Stability against breakup of d d d π⁻ μ⁻

Five point charges move in continuous three-dimensional space, with H = Σ pᵢ²/2mᵢ + Σᵢ<ⱼ qᵢqⱼ/rᵢⱼ and ħ = 1. Particles 1 to 5 are d, d, d, π⁻, μ⁻, with charges +1, +1, +1, −1, −1 and masses 17.75, 17.75, 17.75, 1.321, 1 in muon masses, so that energies are in muonic hartree. Only Coulomb forces act, and nothing decays. E is the bottom of the spectrum, at zero total momentum. No exclusion principle is imposed, as if identical particles were bosons or all had different internal states. Labels such as 14 name groups of particles. Is there a bound state, and by how much?

All bounds are rounded outwards (lower ones down, upper ones up). Percentages come from the printed numbers and, except the first trial function's, are rounded down.

By the HVZ theorem the continuum starts at the lowest breakup into two fragments. A trial energy proves binding only against lower bounds on those. A fragment with no attraction counts as 0, and a pair with attraction −g/r and ν = 1/mᵢ + 1/mⱼ has −g²/(2ν). Triples are bounded below by a verified local energy (Barta) or by their pairs, and quadruples by a splitting into triples or by H₂'s clamped-nuclei curve. Upper bounds come from Gaussians or from their own breakups. Rounded outwards:
14 (d π⁻), 24, 34: g = 1, ν = 1/17.75 + 1/1.321, energy [−0.61475, −0.61474]
15 (d μ⁻), 25, 35: g = 1, ν = 1/17.75 + 1, energy [−0.47334, −0.47333]
124 (d d π⁻), 134, 234: [−0.68607, −0.68447], at least 11% below its pair 14
125 (d d μ⁻), 135, 235: [−0.53233, −0.53110], at least 12% below its pair 15
145 (d π⁻ μ⁻), 245, 345: [−0.61582, −0.61474], not shown to be below its pair 14
1234 (d d d π⁻): [−1.08758, −0.68447]
1235 (d d d μ⁻): [−0.85763, −0.53110]
1245 (d d π⁻ μ⁻), 1345, 2345: [−1.39325, −1.18631]

The breakups, up to symmetry, are:
fragments | their charges | energy
1245 + 3 | 0, +1 | [−1.39325, −1.18631]
124 + 35 | +1, 0 | [−1.15941, −1.15780]
125 + 34 | +1, 0 | [−1.14708, −1.14584]
1234 + 5 | +2, −1 | [−1.08758, −0.68447]
145 + 23 | −1, +2 | [−0.61582, −0.61474]
1235 + 4 | +2, −1 | [−0.85763, −0.53110]
123 + 45 | +3, −2 | 0
The lowest is 1245 + 3.

A first trial function is exp(−Σ aᵢⱼrᵢⱼ²), with a₁₄ = a₂₄ = a₃₄ = 0.11, a₁₅ = a₂₅ = a₃₅ = 0.074 and the rest zero. Its kinetic energy is (3/2)Σaν ≈ (3/2)(3 × 0.11 × 0.8133 + 3 × 0.074 × 1.056) ≈ 0.754. Each ⟨1/r⟩ is √(8/(πΩ)), where Ω is the pair's resistance in a network of conductances aᵢⱼ: Ω₁₂ = Ω₁₃ = Ω₂₃ = 10.87, Ω₁₄ = Ω₂₄ = Ω₃₄ = 6.653, Ω₁₅ = Ω₂₅ = Ω₃₅ = 8.128, Ω₄₅ = 7.535. The potential energy is 3 × 0.4840 − 3 × 0.6187 − 3 × 0.5597 + 0.5813 ≈ −1.502. The total, about −0.748, is 46% short of −1.39325.

Sums of such Gaussians, symmetrized and with every aᵢⱼ locally optimized as a random search adds terms, under a growing cap on their widths, give in ball arithmetic the upper bounds U. Margins are relative, and rounded down.
Gaussians | U | margin below −1.39325 | below −1.18631 (no proof) | seconds
1 | −1.016 | −27.1% | −14.4% | 0.04
4 | −1.209 | −13.3% | 1.91% | 0.1
12 | −1.271 | −8.78% | 7.13% | 0.9
35 | −1.29536 | −7.03% | 9.19% | 2.4
100 | −1.29978 | −6.71% | 9.56% | 7.5
300 | −1.30041 | −6.67% | 9.61% | 43

The best U is 0.11 below the fragments' own upper bound, but two upper bounds prove nothing. Binding stays unproved until 1245 + 3 can be shown to lie above −1.30041. A separate splitting of H into triples gives E ≥ −2.2267, so the binding energy is at most 1.05.

In the last trial state (⟨1/r⟩ is rounded so as to raise the energy, and ⟨r⟩ is uncertified):
pairs | qᵢqⱼ | ⟨1/r⟩ | ⟨r⟩ | ⟨r⟩ of the pair alone
12, 13, 23 | +1 | 0.51835 | 2.20 | –
14, 24, 34 | −1 | 0.83707 | 1.79 | 1.22
15, 25, 35 | −1 | 0.73504 | 1.96 | 1.58
45 | +1 | 0.56045 | 2.28 | –